Bound states of a waveguide link with two leads

← A · B C ·
· D E F G H
· · · · · ↓

A to H are unit squares. Each arrow continues its row or column to infinity. With hard walls, bound the eigenvalues λₙ of −∇² below the continuum.

Bounds are rounded outwards (lower ones down, upper ones up). Gaps and binding energies come from the printed numbers.

The leads are 1 wide, so the continuum's edge is π² = 9.869604. Hersch's method gives each shared border its own number p, and adds p∫ψ² over that border to the energy on one side and −p∫ψ² on the other, which changes nothing in total. Each piece then separates into intervals with these Robin coefficients at their ends (∞ at walls), and λ₁ is at least the lowest piece's level. The table gives each interval's two coefficients and its ground state, with rounded constants and coordinates measured within the piece, and adds up the exact levels, each rounded down.

piece | x ends: ground state | y ends: ground state | level ≥
A | (2.38, ∞): sin(2.36(1−x)) | (−1.42, ∞): sinh(1.17(1−y)) | 5.57 − 1.38 = 4.19
B | (∞, −0.07): sin(1.52x) | (−0.28, ∞): sin(1.37(1−y)) | 2.32 + 1.87 = 4.19
C | (0.07, ∞): sin(1.61(1−x)) | (−0.4, ∞): sin(1.26(1−y)) | 2.60 + 1.59 = 4.19
D | (∞, −1.14): sinh(0.657x) | (∞, 1.42): sin(2.15y) | −0.44 + 4.63 = 4.19
E | (1.14, −2.36): cosh(2.37x + 0.52) | (∞, ∞): sin(πy) | −5.64 + 9.86 = 4.22
F | (2.36, −0.04): sin(1.10x + 0.44) | (∞, 0.28): sin(1.73y) | 1.20 + 2.99 = 4.19
G | (0.04, 1.42): cos(0.998x − 0.040) | (∞, 0.4): sin(1.79y) | 0.99 + 3.20 = 4.19
H | (−1.42, ∞): sinh(1.17(1−x)) | (2.38, ∞): sin(2.36(1−y)) | −1.38 + 5.57 = 4.19

The leads at A and H, with p = −2.38, have π² − 2.38² ≥ 4.20. So λ₁ ≥ 4.19.

Cutting off a lead 1.5 widths down with a Robin wall of coefficient κ leaves a tail that costs at least its threshold minus κ². So λₙ is at least the smaller of that and the cut region's n-th level, which finite elements bound by Lehmann–Goerisch. The same functions, with tails that decay at the rate κ, give upper bounds. Binding is the edge minus the upper bound.

n | κ | lower | upper | binding/edge | gap/binding
1 | 2.32 | 4.48302 | 4.48304 | 54.6% | 0.00037%
2 | 1.181 | 8.47319 | 8.47341 | 14.1% | 0.016%
3 | 0.9978 | 8.87340 | 8.87367 | 10.1% | 0.027%

Neumann cuts at the arrows' tails leave level 4 at or above 10.16, so exactly three levels lie below the edge. The maps give the trial probabilities in percent (uncertified), with the sign of ψ, or ± where both signs matter.

n = 1, with under 1% in the leads:
<1  · 21 22  ·
<1  1 27 28  1

n = 2, with 11% in the leads:
+32   ·  +1  −1   ·
+33 +13  +3  −3  −3

n = 3, with 18% in the leads:
 +6   ·  −7  ±2   ·
 +4  ±1  −9 +20 +33